Casimir bounds for Mn₁₁ as an 11-site fragment of the face-centred cubic lattice

Site 1 is Mn³⁺ (s = 2); sites 2…11 are Mn⁴⁺ (s = 3/2). H = Σ J Sᵢ·Sⱼ over 22 bonds (model values, cm⁻¹):
J = 20 on 1–3, 1–4, 1–5, 1–6, 2–3, 2–8, 2–9, 3–4, 3–5, 3–8, 3–9, 4–6, 4–9, 5–6, 5–10, 6–7, 6–10, 6–11, 7–10, 7–11, 8–9, 10–11
Bound E₀, the lowest of its 5,242,880 energies, by splitting H into solvable pieces.

Bounds are rounded outwards (lower ones down, upper ones up). Gaps, the slack and its shares come from the printed numbers.

If H is a sum of pieces, E₀ is at least the sum of their lowest eigenvalues. S(A) sums the spins on the sites A, so S(A)² = Σ s(s+1) + 2Σ Sᵢ·Sⱼ. Two such spins of sizes a and b, coupled to c (written a ⊗ b → c), have S(A)·S(B) = [c(c+1) − a(a+1) − b(b+1)]/2. Images are under the 8 symmetries generated by (7 11) and (2 7)(3 6)(4 5)(8 11)(9 10).

Minimizing each bond, E₀ ≥ −4×20×(3/2)×(2 + 1) − 18×20×(3/2)×(3/2 + 1) = −1710. That would need S₃·S(1,2,4,5,8,9) = −4.5 − 5×3.75 = −23.25, below its minimum −15.75.

A star is a site with some of its neighbours. A linear program shares the couplings among stars:
  10 S₃·S(1,2,4,5,8,9) ≥ −10×(3/2)×(19/2 + 1) = −157.5; likewise S₆·S(1,4,5,7,10,11)
  10 S₁·S(3,4,5,6) ≥ −10×2×(6 + 1) = −140
  10 S₄·S(1,3,6,9) ≥ −10×(3/2)×(13/2 + 1) = −112.5; likewise S₅·S(1,3,6,10)
  10 S₉·S(2,3,4,8) ≥ −10×(3/2)×(6 + 1) = −105; likewise S₁₀·S(5,6,7,11)
  10 S₂·S(3,8,9) ≥ −10×(3/2)×(9/2 + 1) = −82.5; likewise S₇·S(6,10,11), S₈·S(2,3,9) and S₁₁·S(6,7,10)
Pairs in several pieces get their full J: 2×10 = 20 on 1–3, 1–4, 2–3, 2–8, 2–9, 3–4, 3–5, 3–9, 4–9 (and pairs equivalent by symmetry). So E₀ ≥ −2×157.5 − 140 − 2×112.5 − 2×105 − 4×82.5 = −1220. No weights do better: ⟨Sᵢ·Sⱼ⟩ = −3 on 1–3, 1–6; −4 on 1–4, 1–5; −2.5 on 2–3, 3–8, 6–7, 6–11; −3.5 on 2–8, 7–11; −2.25 on 2–9, 3–4, 3–5, 4–6, 5–6, 7–10, 8–9, 10–11; −3.25 on 3–9, 6–10; −2.75 on 4–9, 5–10 obeys all such inequalities at this energy. But it makes S(2,3,8,9)² = 15 + 2×(−2×2.5 − 3.5 − 2×2.25 − 3.25) = −17.5, below its minimum 0.

Adding triangles and tetrahedra:
  10 S(2,3,8,9)² ≥ 0; likewise S(6,7,10,11)²
  10 S(1,3,5)² ≥ 0; likewise S(1,4,6)²
  20 S₄·S(3,9) ≥ −20×(3/2)×(3 + 1) = −120; likewise S₅·S(6,10)
Subtract the squares' s(s+1) terms, 120×3.75 + 20×6 = 570. So E₀ ≥ −2×120 − 570 = −810. Bicliques such as S(3,6)·S(1,4,5) gain nothing.

S(A)², S(B)² and S(A)·S(B) commute, so mixed pieces are solvable too, bonded or not:
  10 S₃·S(1,2,4,5,8,9) + (11/6) S(1,2,4,5,8,9)² is least at 3/2 ⊗ 7/2 → 2: 10×(−27/4) + (11/6)×(63/4) = −309/8 [2 images]
  −(11/3) S(1,4,5)·S(2,8,9) + (2/3) S(1,4,5)² + (19/6) S(2,8,9)² is least at 5 ⊗ 5/2 → 15/2: −(11/3)×(25/2) + (2/3)×30 + (19/6)×(35/4) = 15/8 [2 images]
  10 S₄·S(1,3,6,9) + (5/3) S(1,3,6,9)² is least at 3/2 ⊗ 9/2 → 3: 10×(−33/4) + (5/3)×(99/4) = −165/4 [2 images]
  10 S₉·S(2,3,4,8) + (5/2) S(2,3,4,8)² is least at 3/2 ⊗ 3 → 3/2: 10×(−6) + (5/2)×12 = −30 [2 images]
  −(10/3) S(9,10)·S(1,3,6) + (5/3) S(1,3,6)² is least at 3 ⊗ 3 → 6: −(10/3)×9 + (5/3)×12 = −10
  −5 S₄·S(2,3,8) + (5/2) S(2,3,8)² is least at 3/2 ⊗ 3/2 → 3: −5×(9/4) + (5/2)×(15/4) = −15/8 [2 images]
  −10 S₃·S₆ ≥ −10×(3/2)×(3/2) = −45/2
  −10 S₄·S₅ ≥ −10×(3/2)×(3/2) = −45/2
Pairs in several pieces get their full J: 11/3 − 11/3 = 0 on 1–2, 2–5, 4–10; 10 + 3×10/3 = 20 on 1–3; 10 + 2×11/3 + 2×4/3 = 20 on 1–4; 11/3 + 10/3 − 10/3 − 11/3 = 0 on 1–9; 10 + 2×5 = 20 on 2–3; 5 + 11/3 − 11/3 − 5 = 0 on 2–4; 19/3 + 2×5 + 11/3 = 20 on 2–8; 10 + 19/3 + 11/3 = 20 on 2–9; 2×10 + 5 − 5 = 20 on 3–4; 2×10 = 20 on 3–5; 3×10/3 − 10 = 0 on 3–6; 2×10 + 10/3 − 10/3 = 20 on 3–9; 10/3 − 10/3 = 0 on 3–10; 2×11/3 + 2×4/3 − 10 = 0 on 4–5; 2×10 + 11/3 − 11/3 = 20 on 4–9 (and pairs equivalent by symmetry). Subtract the squares' s(s+1) terms, (265/3)×(15/4) + 10×6 = 1565/4. So E₀ ≥ −2×309/8 + 2×15/8 − 2×165/4 − 2×30 − 10 − 2×15/8 − 45/2 − 45/2 − 1565/4 = −666.

Any state's mean energy bounds E₀ from above. A collinear state with 3, 6, 9, 10 down frustrates 1–4, 1–5, 2–8, 3–9, 6–10, 7–11 and gives −2×60 − 14×45 + 4×45 + 2×60 = −450. In a coupled state Sᵢ acts as gᵢS(A) (projection theorem), with g = 1 at first. Joining A to B adds the energy K times the product S(A)·S(B), where K = Σ J gᵢgⱼ over the bonds between them:
  Align S(3,6) to 3: g = 1/2.
  S₇ with S₁₁, 3/2 ⊗ 3/2 → 2: product (6 − 3.75 − 3.75)/2 = −0.75, K = 20, energy −15; g scales by 1/2 and 1/2.
  S₂ with S₈, 3/2 ⊗ 3/2 → 2: product (6 − 3.75 − 3.75)/2 = −0.75, K = 20, energy −15; g scales by 1/2 and 1/2.
  S₅ with S(7,11), 3/2 ⊗ 2 → 7/2: product (15.75 − 3.75 − 6)/2 = 3, K = 0, energy 0; g scales by (3.75 + 3)/15.75 = 3/7 and 4/7.
  S(2,8) with S₄, 2 ⊗ 3/2 → 7/2: product (15.75 − 6 − 3.75)/2 = 3, K = 0, energy 0; g scales by (6 + 3)/15.75 = 4/7 and 3/7.
  S(5,7,11) with S₁₀, 7/2 ⊗ 3/2 → 2: product (6 − 15.75 − 3.75)/2 = −6.75, K = 20×(3/7) + 2×20×(2/7) = 20, energy −135; g scales by (15.75 − 6.75)/6 = 3/2 and −1/2.
  S(2,4,8) with S₉, 7/2 ⊗ 3/2 → 2: product (6 − 15.75 − 3.75)/2 = −6.75, K = 2×20×(2/7) + 20×(3/7) = 20, energy −135; g scales by (15.75 − 6.75)/6 = 3/2 and −1/2.
  S(2,4,8,9) with S(5,7,10,11), 2 ⊗ 2 → 4: product (20 − 6 − 6)/2 = 4, K = 0, energy 0; g scales by 1/2 and 1/2.
  S₁ with S(3,6), 2 ⊗ 3 → 3: product (12 − 6 − 12)/2 = −3, K = 2×20×(1/2) = 20, energy −60; g scales by (6 − 3)/12 = 1/4 and 3/4.
  S(1,3,6) with S(2,4,5,7…11), 3 ⊗ 4 → 1: product (2 − 12 − 20)/2 = −15, K = 2×20×(1/4)×(9/28) + 4×20×(3/14)×(3/8) + 4×20×(9/28)×(3/8) + 2×20×(−1/4)×(3/8) = 435/28, energy −6525/28.
So E₀ ≤ −2×15 − 2×135 − 60 − 6525/28 = −16605/28, with S = 1.

method | certified E₀ | relative gap to −619.07
22 bonds | ≥ −1710.00 | 176%
+ 185 stars | ≥ −1220.00 | 97.1%
+ 16 triangles and tetrahedra | ≥ −810.00 | 31%
+ 21 bicliques | ≥ −810.00 | 31%
13 pieces as above | ≥ −666.00 | 7.6%
SDP, ⟨O†O⟩ ≥ 0 for O linear in the spins (21 moments, <0.1 s) | ≥ −810.01 | 31%
SDP, O quadratic (442 moments, 0.4 s) | ≥ −629.91 | 1.8%
collinear | ≤ −450.00 | 27%
coupled | ≤ −593.03 | 4.2%
matrix-product state (80 multiplets kept, S = 1, 3 s) | ≤ −619.07 | 0

Uncertified ⟨Sᵢ·Sⱼ⟩, averaged over images, in the matrix-product state (coupled state in brackets): −1.17 (−1.50) on 1–3, −2.00 (−1.21) on 1–4, −1.57 (−1.21) on 2–3, −0.75 (−0.75) on 2–8, −1.92 (−1.93) on 2–9, −1.72 (−1.81) on 3–4, −1.71 (−1.81) on 3–5, 1.47 (1.41) on 3–9, −2.62 (−2.89) on 4–9. The last split's slack, −619.07 + 666 = 46.93, divides among its pieces by how far their means in that state (from unrounded correlations) exceed their minima:
piece | mean | minimum | share with images
−(11/3) S(1,4,5)·S(2,8,9) + (2/3) S(1,4,5)² + (19/6) S(2,8,9)² | 8.4 | 1.875 | 28%
−5 S₄·S(2,3,8) + 2.5 S(2,3,8)² | 3.8 | −1.875 | 24%
10 S₉·S(2,3,4,8) + 2.5 S(2,3,4,8)² | −26.9 | −30 | 13%
10 S₄·S(1,3,6,9) + (5/3) S(1,3,6,9)² | −39.1 | −41.25 | 9%
−(10/3) S(9,10)·S(1,3,6) + (5/3) S(1,3,6)² | −5.7 | −10 | 9%
10 S₃·S(1,2,4,5,8,9) + (11/6) S(1,2,4,5,8,9)² | −36.8 | −38.625 | 8%
−10 S₄·S₅ | −20.3 | −22.5 | 5%
−10 S₃·S₆ | −20.7 | −22.5 | 4%